Two-electron density-matrix bounds for boryldiazene (H₂BNNH) with B–N2 at 2.3 Å, (8e, 8o)

The model geometry is Cs, with these bond lengths in Å: N1–N2 1.20; B–N2 1.35; N1–H1 1.02; B–H2, B–H3 1.20. Angles: N1–N2–B 180°, H2–B–N2 117°, H1–N1–N2 115°. Dihedral: H2–B–N1–H1 93°. From there B–N2 is set to 2.3 Å, the pieces moving rigidly. H is the Coulomb Hamiltonian of 8 electrons in the 8 natural orbitals of a ¹A′ CASSCF/def2-SVP solution, with 7 inner orbitals (6 a′, 1 a″) kept full. This finite model is defined by its integrals in double precision, and its lower bounds say nothing about the continuum.

Orbitals (Cs labels; main atomic weights; outer means beyond the valence shells):
1 (a′): σ(B–N2); N2 2s 36%, N2 2p 32%, H2/H3 1s 13%
2 (a′): σ(B–N, B–H); B 2s 42%, H2/H3 1s 36%
3 (a″): σ(B–H); B 2p 51%, H2/H3 1s 48%
4 (a′): π(B–N2); N2 2p 53%, B 2p 37%
5 (a′): π*(B–N2); B 2p 59%, N2 2p 32%
6 (a′): σ*(B–N, B–H); B 2s 40%, B 2p 26%, H2/H3 1s 23%
7 (a″): σ*(B–H); H2/H3 1s 52%, B 2p 46%
8 (a′): partly outer

The determinant Φ with occupations |22220000⟩ lies at −134.9505 hartree. E is H's lowest singlet eigenvalue, in millihartree (mEh) from there, and −E will be called the correlation energy. How closely does each positivity condition bound E, and what does it forbid?

Energy bounds are rounded outwards (lower ones down, upper ones up). The gaps and percentages that follow come from the printed numbers, and are rounded down where marked ≥.

⟨H⟩ is linear in the one- and two-electron density matrices (the moments), so its minimum under conditions that every state obeys is a lower bound, here certified in interval arithmetic. The minimizing moments are called the optimum. With annihilators a, occupations n = a†a and their total N, ⟨B†B⟩ ≥ 0 for any linear combination B of monomials aa (D), a†a† (Q) or a†a (G). For aaa (T1) or a†aa (T2), the three-electron terms cancel in ⟨B†B + BB†⟩ ≥ 0. The moments are spin-invariant, and obey the sum rules ⟨X(N − 8)⟩ = ⟨XS_z⟩ = 0 for X = 1 or a†a. So the 8 electrons form 10 singlet and 18 triplet pairs, as do the 8 holes. The 616 distinct moments fill blocks of these sizes.
operators | A′ | A″
D, Q, spin 0 | 24 | 12
D, Q, spin 1 | 16 | 12
G, spin 0 | 40 | 24
G, spin 1 | 40 | 24
T1, spin 1/2 | 94 | 74
T1, spin 3/2 | 26 | 30
T2, spin 1/2 | 288 | 224
T2, spin 3/2 | 120 | 104

H couples Φ by V = 157 mEh to a function with occupations |22202000⟩ that lies Δ = 234 above it, so those two alone reach about Δ/2 − √(V² + Δ²/4) = −79. Full CI (924 ¹A′ functions) gives a state Ψ with the leading weights |22220000⟩ 0.789, |22202000⟩ 0.167, |21211100⟩ 0.0062, |21120110⟩ 0.0046, |12211100⟩ 0.0044, |12211001⟩ 0.0035 and occupations 1.979, 1.977, 1.975, 1.636, 0.364, 0.037, 0.019, 0.013. Ψ proves E ≤ −132.446 and is numerically exact, so a lower bound's gap to that is its own slack. Among cheaper upper bounds, CISD (87 functions) gives −121.0, CISDT (299 functions) gives −123.5 and CISDTQ (625 functions) gives −132.21.

In the ladder, Pauli caps each spin orbital at one electron. An eigenvalue is the least value of a condition's mean square over B with coefficients of norm 1, and the last column has those below −10⁻⁵ of the next two conditions, at each optimum.
conditions | E ≥ | gap | gap over −E | seconds | eigenvalues
D | −4967 | 4834.554 | 3650% | 0.1 | Q −3.0, G −12
D+Pauli | −3786 | 3653.554 | 2759% | 0.1 | Q −1.0, G −6.0
DQ | −382 | 249.554 | 188% | 0.2 | G −1.2, T1 −0.40
DG | −153.7 | 21.254 | 16% | 0.2 | Q −0.072, T1 −0.071
DQG | −145.46 | 13.014 | 9.8% | 0.3 | T1 −0.0078, T2 −0.012
DQG+T1 | −136.81 | 4.364 | 3.3% | 0.6 | T2 −0.0046
DQG+T2 | −132.766 | 0.320 | 0.24% | 3.9 | T1 −0.00004
DQG+T1+T2 | −132.765 | 0.319 | 0.24% | 4.5 | –

D alone lets orbital 1 [σ(B–N2)] hold 3.85 electrons, and Pauli closes 24% of the D gap.

The D+Pauli optimum violates Q, for example on orbital 3 [σ(B–H)]. For B = a†₃↑a†₃↓, B†B = (1−n₃↑)(1−n₃↓) = 1 − n₃↑ − n₃↓ + n₃↑n₃↓ has the mean 0.007 in Ψ, but −0.989 in that optimum. In all, Q closes 93% of the D+Pauli gap. Imposing this inequality alone gives E ≥ −3382, or 12% of the gain from Q.

The DQ optimum violates G, for example on orbitals 1 [σ(B–N2)], 4 [π(B–N2)] and 5 [π*(B–N2)]. Take B₁ = a†₁↑a₄↓ and B₂ = a†₁↑a₅↓.
rounded mean of | Ψ | DQ
B₁†B₁ = (1−n₁↑)n₄↓ = n₄↓ − n₁↑n₄↓ | 0.006 | 0.054
B₂†B₂ = (1−n₁↑)n₅↓ = n₅↓ − n₁↑n₅↓ | 0.004 | 0.029
B₁†B₂ = (1 − n₁↑)a†₄↓a₅↓ | −0.001 | −0.161
In the last column the cross term's size exceeds the Cauchy–Schwarz limit √(0.054×0.029) = 0.040. For B = B₁ + B₂, ⟨B†B⟩ = 0.054 + 0.029 − 2×0.161 = −0.239, against 0.008 in Ψ. In all, G closes 95% of the DQ gap. Imposing this 2×2 block alone gives E ≥ −380, or 0.8% of the gain from G. All of G on these 3 orbitals gives E ≥ −367, or 6.3% of that gain.

The DG optimum violates Q, for example on orbitals 2 [σ(B–N, B–H)], 4 [π(B–N2)] and 5 [π*(B–N2)]. Take B₁ = a†₅↑a†₅↓, B₂ = a†₄↑a†₄↓ and B₃ = a†₂↑a†₂↓.
rounded mean of | Ψ | DG
B₁†B₁ = (1−n₅↑)(1−n₅↓) = 1 − n₅↑ − n₅↓ + n₅↑n₅↓ | 0.810 | 0.780
B₂†B₂ = (1−n₄↑)(1−n₄↓) = 1 − n₄↑ − n₄↓ + n₄↑n₄↓ | 0.174 | 0.173
B₃†B₃ = (1−n₂↑)(1−n₂↓) = 1 − n₂↑ − n₂↓ + n₂↑n₂↓ | 0.003 | 0.007
B₁†B₂ = a₅↓a₅↑a†₄↑a†₄↓ = a†₄↑a†₄↓a₅↓a₅↑ | −0.372 | −0.360
B₁†B₃ = a₅↓a₅↑a†₂↑a†₂↓ = a†₂↑a†₂↓a₅↓a₅↑ | −0.013 | −0.080
B₂†B₃ = a₄↓a₄↑a†₂↑a†₂↓ = a†₂↑a†₂↓a₄↓a₄↑ | 0.006 | −0.003
For B = B₁ + 2B₂ + 2B₃, the last column gives ⟨B†B⟩ = 0.780 + 4×0.173 + 4×0.007 − 4×0.360 − 4×0.080 − 8×0.003 = −0.284, against 0.026 in Ψ. In all, Q closes 39% of the DG gap. Imposing this 3×3 block alone gives E ≥ −152.9, or 9.7% of the gain from Q. All of Q on these 3 orbitals gives E ≥ −152.07, or 20% of that gain.

The DQG optimum violates T1, for example on orbitals 2 [σ(B–N, B–H)], 4 [π(B–N2)] and 5 [π*(B–N2)]. For B = a₅↑a₄↑a₂↑ (braces are anticommutators), {B†, B} = n₂↑n₄↑n₅↑ + (1−n₂↑)(1−n₄↑)(1−n₅↑) = 1 − n₂↑ − n₄↑ − n₅↑ + n₂↑n₄↑ + n₂↑n₅↑ + n₄↑n₅↑ has the mean 0.001 in Ψ, but −0.003 in that optimum. In all, T1 closes 66% of the DQG gap. Imposing this inequality alone gives E ≥ −145.22, or 2.8% of the gain from T1. All of T1 on these 3 orbitals gives E ≥ −145.13, or 3.8% of that gain.

The DQG optimum violates T2, for example on orbitals 6 [σ*(B–N, B–H)] and 7 [σ*(B–H)]. For B = a†₇↓a₇↑a₆↑, {B†, B} = n₆↑n₇↑(1−n₇↓) + (1−n₆↑)(1−n₇↑)n₇↓ = n₇↓ + n₆↑n₇↑ − n₆↑n₇↓ − n₇↑n₇↓ has the mean 0.0017 in Ψ, but −0.0011 in that optimum. In all, T2 closes 98% of the DQG gap. Imposing this inequality alone gives E ≥ −145.44, or 0.2% of the gain from T2. All of T2 on these 2 orbitals gives E ≥ −145.44, or 0.2% of that gain.

T2 closes 93% of the DQG+T1 gap. Its eigenvalue −0.0046 at that optimum belongs to B = 0.39 a†₄↓a₅↓a₁↑ + 0.30 a†₄↑a₅↑a₁↑ − 0.23 n₁↓a₁↑ + 0.22 n₈↑a₁↑ − 0.21 a†₂↓a₁↓a₁↑ + …

The optima's moments, here and above, are uncertified. In this selection, n with no arrow counts both spins, and S is an orbital's spin.
rounded mean of | Ψ | DQG+T1+T2 | DQG+T1 | DQG | DQ
n₁ | 1.979 | 1.978 | 1.975 | 1.973 | 1.507
n₂ | 1.977 | 1.977 | 1.976 | 1.969 | 1.701
n₃ | 1.975 | 1.975 | 1.969 | 1.972 | 1.734
n₄ | 1.636 | 1.636 | 1.634 | 1.638 | 1.287
n₅ | 0.364 | 0.364 | 0.366 | 0.359 | 0.724
n₆ | 0.037 | 0.038 | 0.045 | 0.050 | 0.631
n₇ | 0.019 | 0.019 | 0.019 | 0.022 | 0.177
n₈ | 0.013 | 0.014 | 0.015 | 0.018 | 0.240
a†₅↑a†₅↓a₄↓a₄↑ | −0.372 | −0.372 | −0.371 | −0.367 | −0.302
a†₇↑a†₇↓a₃↓a₃↑ | −0.058 | −0.058 | −0.058 | −0.071 | −0.120
a†₆↑a†₆↓a₃↓a₃↑ | −0.050 | −0.051 | −0.054 | −0.058 | −0.017
S₅·S₆ | −0.005 | −0.005 | −0.006 | −0.007 | 0.001
S₆·S₇ | −0.005 | −0.005 | −0.004 | −0.007 | 0.052

So −132.765 ≤ E ≤ −132.446. CISD provably holds at least 121.0/145.46 ≥ 83.1% of the correlation energy by DQG, and 121.0/132.765 ≥ 91.1% by DQG+T1+T2.